Temple and Lehmann bounds for a sum of two powers in the s wave

In the continuum in three dimensions, H = −∇² + V(r) (ħ = 1, mass ½), with V(r) = r⁴ + 0.2√r. Bound the lowest level E with ℓ = 0, using N-term polynomials in r times r e^(−2r) or in r² times r e^(−0.9r²) as reduced radial functions. Errors are relative to the kinetic energy.

Bounds are rounded outwards (lower ones down, upper ones up), and Temple's parameter ρ is rounded down. Errors and the gap come from the printed numbers.

Temple's bound, E ≥ ⟨H⟩ − σ²/(ρ − ⟨H⟩) with σ² = ⟨H²⟩ − ⟨H⟩², follows from (H − E)(H − ρ) ≥ 0. It needs a ρ above ⟨H⟩ and no higher than the rest of this sector's spectrum. Interval arithmetic shows V ≥ −3.236 + 3.7249r². That harmonic potential, a constant plus b²r² with b = 1.93, adds b(4n + 3) to that constant for n nodes. It therefore has its second level at −3.236 + 1.93·7 ≈ 10.274, so take ρ = 10.2. For reference, node counting gives 3.98342455 < E < 3.98342457, with a kinetic energy near 2.55. The tables give the N-term Ritz upper bound, that state's variance and Temple bound, and Lehmann's lower bound. Brackets give errors from the middle of the node count's interval.

For u = r e^(−2r), Hu/u = 4/r − 4 + 0.2√r + r⁴. ⟨1/r⟩ = 2, ⟨√r⟩ = 15√π/32 ≈ 0.830838 and ⟨r⁴⟩ = 45/32 = 1.40625, so ⟨H⟩ ≈ 5.57242. The square is 16/r² − 32/r + 1.6/√r + 16 − 1.6√r + 0.04r + 8r³ − 8r⁴ + 0.4r^(9/2) + r⁸, so ⟨H²⟩ ≈ 128.0000 − 64.0000 + 2.1269 + 16.0000 − 1.3293 + 0.0300 + 7.5000 − 11.2500 + 0.7310 + 27.6855 ≈ 105.494 and σ² ≈ 74.442. Temple subtracts 74.442/4.6276 ≈ 16.09.
With u normalized and ru added, the matrices of 1, H and H² are S ≈ [[1, 0.75], [0.75, 0.75]], H ≈ [[5.57242, 3.60633], [3.60633, 6.08545]] and G ≈ [[105.494, 53.1474], [53.1474, 238.084]]. From the unrounded entries, Ritz's equation is λ² − 25.8947λ + 111.493 ≈ 0. Lehmann's bound, the best Temple bound in the span, is the root below ρ of det(G − ρH − λ(H − ρS)), here λ² − 83.2283λ − 910.558 ≈ 0.
N | Ritz | its σ² | its Temple bound | Lehmann
1 | 5.58 (63%) | 74.4 | −10.6 (572%) | −10.6 (572%)
2 | 5.46 (58%) | 73.4 | −10.1 (552%) | −9.8 (541%)
3 | 4.34 (14%) | 49.4 | −4.10 (317%) | 1.19 (110%)
4 | 4.19 (8.1%) | 20.18 | 0.83 (124%) | 3.11 (34%)
6 | 4.045 (2.4%) | 36.8 | −1.94 (232%) | 3.41 (22%)
8 | 4.012 (1.1%) | 11.4 | 2.16 (72%) | 3.83 (6.0%)
At N = 8 (0.2 s), the Ritz state's innermost 1% of probability carries 25% of σ², and its outermost 1% carries 70%.

For u = r e^(−0.9r²), Hu/u = 5.4 + 0.2√r − 3.24r² + r⁴. ⟨√r⟩ ≈ 0.8953276, ⟨r²⟩ = 5/6 ≈ 0.8333333 and ⟨r⁴⟩ = 125/108 ≈ 1.157407, so ⟨H⟩ ≈ 4.03647. The square is 29.16 + 2.16√r + 0.04r − 34.992r² − 1.296r^(5/2) + 21.2976r⁴ + 0.4r^(9/2) − 6.48r⁶ + r⁸, so ⟨H²⟩ ≈ 29.1600 + 1.9339 + 0.0336 − 29.1600 − 1.1281 + 24.6500 + 0.5319 − 14.5833 + 5.6263 ≈ 17.0643 and σ² ≈ 0.7712. Temple subtracts 0.7712/6.164 ≈ 0.1251.
Adding r²u gives S ≈ [[1, 0.833333], [0.833333, 1.15741]], H ≈ [[4.03647, 3.17461], [3.17461, 8.18393]] and G ≈ [[17.0643, 12.4043], [12.4043, 83.528]]. From the unrounded entries, Ritz's equation is λ² − 16.3399λ + 49.5851 ≈ 0. Lehmann's is λ² − 20.8319λ + 66.3025 ≈ 0.
N | Ritz | its σ² | its Temple bound | Lehmann
1 | 4.037 (2.1%) | 0.771 | 3.911 (2.8%) | 3.911 (2.8%)
2 | 4.0272 (1.7%) | 0.830 | 3.892 (3.6%) | 3.920 (2.5%)
3 | 3.9854 (0.077%) | 0.0896 | 3.970 (0.53%) | 3.9736 (0.39%)
4 | 3.98382 (0.016%) | 0.0142 | 3.9815 (0.075%) | 3.9818 (0.064%)
6 | 3.9834333 (0.00034%) | 0.00106 | 3.98326 (0.0065%) | 3.98330 (0.0049%)
8 | 3.98342502 (0.000018%) | 0.0000588 | 3.9834155 (0.00036%) | 3.9834179 (0.00026%)
At N = 8 (0.1 s), the Ritz state's innermost 1% of probability carries 1% of σ², and its outermost 1% carries 83%. The node count's ρ = 11.84 would take Lehmann's bound to 3.9834197 (0.00019%).

With ρ = 10.2, the tables give at best 3.9834179 ≤ E ≤ 3.98342502, a gap of 0.00028%.